When does the finite-range well r⁴(1 − r²) first bind in the s wave? Pointwise and averaged bounds

Take H = −∇² − g v(r) (ħ = 1, mass ½) in the continuum in three dimensions, with v(r) = r⁴(1 − r²) for r < 1 and v = 0 beyond. Bound states with ℓ = 0 appear at g = g₁, g₂, …. Write the radial function at zero energy as f, and bound g₁ by iterating from f₀ = 1 − r/2. Compare the start 1 − r²/3, and the case of ℓ = 1.

Bounds are rounded outwards (lower ones down, upper ones up), and Temple's parameter ρ is rounded down. Errors and gaps come from the printed numbers.

Let h = Gf be the bounded solution of −h″ − 2h′/r = v f on r ≤ 1 with h′(1) = −h(1), which joins on to the radial function 1/r outside. G has a positive kernel and eigenvalues 1/gⱼ, so g₁ lies between the extremes of f/Gf for any positive f (Collatz–Wielandt). Put fₙ₊₁ = Gfₙ.

v f₀ = r⁴ − r⁵/2 − r⁶ + r⁷/2
f₁ = 13/504 − r⁶/42 + r⁷/112 + r⁸/72 − r⁹/180
f₀/f₁ has an interior minimum just above 25.89 at r ≈ 0.89, and has its maximum 1/(13/504) = 504/13 ≈ 38.769 at r = 0.
v f₁ = 13r⁴/504 − 13r⁶/504 − r¹⁰/42 + r¹¹/112 + 19r¹²/504 − 73r¹³/5040 − r¹⁴/72 + r¹⁵/180
f₂ = 33381/34652800 − 13r⁶/21168 + 13r⁸/36288 + r¹²/6552 − r¹³/20384 − 19r¹⁴/105840 + 73r¹⁵/1209600 + r¹⁶/19584 − r¹⁷/55080
f₁/f₂ has its minimum (97/5040)/(813677/1122750720) = 21608496/813677 ≈ 26.557 at r = 1, and has its maximum (13/504)/(33381/34652800) = 8044400/300429 ≈ 26.776 at r = 0.

G is symmetric, so aᵢ₊ⱼ = ∫₀¹ r² v fᵢ fⱼ dr depends only on i + j, and each aₖ/aₖ₊₁ is a Rayleigh quotient above g₁.
a₀ = 1/7 − 1/8 − 1/12 + 1/10 − 1/44 = 109/9240 ≈ 0.01179654
a₁ = 944059/2133226368 ≈ 0.0004425498, a₀/a₁ ≈ 26.65584
a₂ ≈ 0.000016629916, a₁/a₂ ≈ 26.61167
a₃ ≈ 6.2495896×10⁻⁷, a₂/a₃ ≈ 26.60961
a₄ ≈ 2.3486305×10⁻⁸, a₃/a₄ ≈ 26.60951

Temple's inequality needs a number ρ ≤ g₂. Here Tr G = ∫₀¹ r v dr = 1/24 ≈ 0.041667, so g₁ ≤ a₁/a₂ ≤ 26.62 gives g₂ ≥ 1/(1/24 − 1/26.62) ≥ 243. With ρ = 243, g₁ ≥ (ρaₖ₊₁ − aₖ)/(ρaₖ₊₂ − aₖ₊₁) if the numerator is positive, and k = 0 gives about 0.0957431/0.00359852. The row for fₙ gives the extremes of fₙ₋₁/fₙ, and then Temple's lower and Rayleigh's upper bound from the unrounded moments up to a₂ₙ, each pair with its relative gap.

iterate | least ratio | greatest | gap/g₁ | Temple | Rayleigh | gap/g₁
f₁ | 25.89 | 38.8 | 49% | 26.6062 | 26.6117 | 0.021%
f₂ | 26.556 | 26.78 | 0.84% | 26.6094927 | 26.6095060 | 0.000050%

A validated node count gives 26.60949982 < g₁ < 26.60949983, and g₂ ≈ 484.1. Measured from the middle of that interval, the last step divided the least ratio's error by 13 and Rayleigh's by 360.

Starting instead from f₀ = 1 − r²/3:
v f₀ = r⁴ − 4r⁶/3 + r⁸/3
f₁ = 1/30 − r⁶/42 + r⁸/54 − r¹⁰/330
f₀/f₁ has an interior minimum just above 26.33 at r ≈ 0.81, and has its maximum 1/(1/30) = 30 at r = 0.
v f₁ = r⁴/30 − r⁶/30 − r¹⁰/42 + 8r¹²/189 − 32r¹⁴/1485 + r¹⁶/330
f₂ = 97/77616 − r⁶/1260 + r⁸/2160 + r¹²/6552 − 4r¹⁴/19845 + 2r¹⁶/25245 − r¹⁸/112860
f₁/f₂ has an interior minimum just above 26.594 at r ≈ 0.93, and has its maximum (1/30)/(97/77616) = 12936/485 ≈ 26.672 at r = 0.
a₀ = 1/7 − 5/27 + 7/99 − 1/117 = 536/27027 ≈ 0.01983202
a₁ = 1/210 − 2/405 + 1/990 − 1/546 + 19/5670 − 1112/530145 + 91/169290 − 1/20790 = 97568/130945815 ≈ 0.0007451021, a₀/a₁ = 324615/12196 ≈ 26.61651
a₂ ≈ 0.00002800107, a₁/a₂ ≈ 26.60977
So a₁/a₂ gives g₁ ≤ 26.60978, an error of 0.0011% instead of 0.0083%, and f₁/f₂ lies between 26.594 and 26.673, a gap of 0.30% instead of 0.84%.

For ℓ = 1, the radial function is r f, −h″ − 4h′/r = v f with h′(1) = −3h(1), and aᵢ₊ⱼ = ∫₀¹ r⁴ v fᵢ fⱼ dr. From f₀ = 1 − 3r/4:
v f₀ = r⁴ − 3r⁵/4 − r⁶ + 3r⁷/4
f₁ = 1/168 − r⁶/54 + 3r⁷/280 + r⁸/88 − r⁹/144
f₀/f₁ has an interior minimum just above 92.6 at r ≈ 0.80, and has its maximum 1/(1/168) = 168 at r = 0. Then f₂ is found in the same way, but not written out.
a₀ = 1/9 − 3/20 − 7/176 + 1/8 − 9/208 = 79/25740 ≈ 0.003069153
a₁ = 4157/128931264 ≈ 0.00003224199, a₀/a₁ = 25721136/270205 ≈ 95.19119
a₂ ≈ 3.3921519×10⁻⁷, a₁/a₂ ≈ 95.04877
a₃ ≈ 3.5693091×10⁻⁹, a₂/a₃ ≈ 95.03665
a₄ ≈ 3.7557711×10⁻¹¹, a₃/a₄ ≈ 95.03532
Tr G = 1/72 ≈ 0.013889 and g₁ ≤ a₁/a₂ ≤ 95.05 allow ρ = 296. Temple's quotient at f₂ is about (7.17300×10⁻⁷)/(7.54777×10⁻⁹), so the moments give 95.03469 ≤ g₁ ≤ 95.03533, while f₁/f₂ lies between 94.80 and 96.9. These gaps are 0.00067% and 2.2% of the node count's g₁ ≈ 95.035.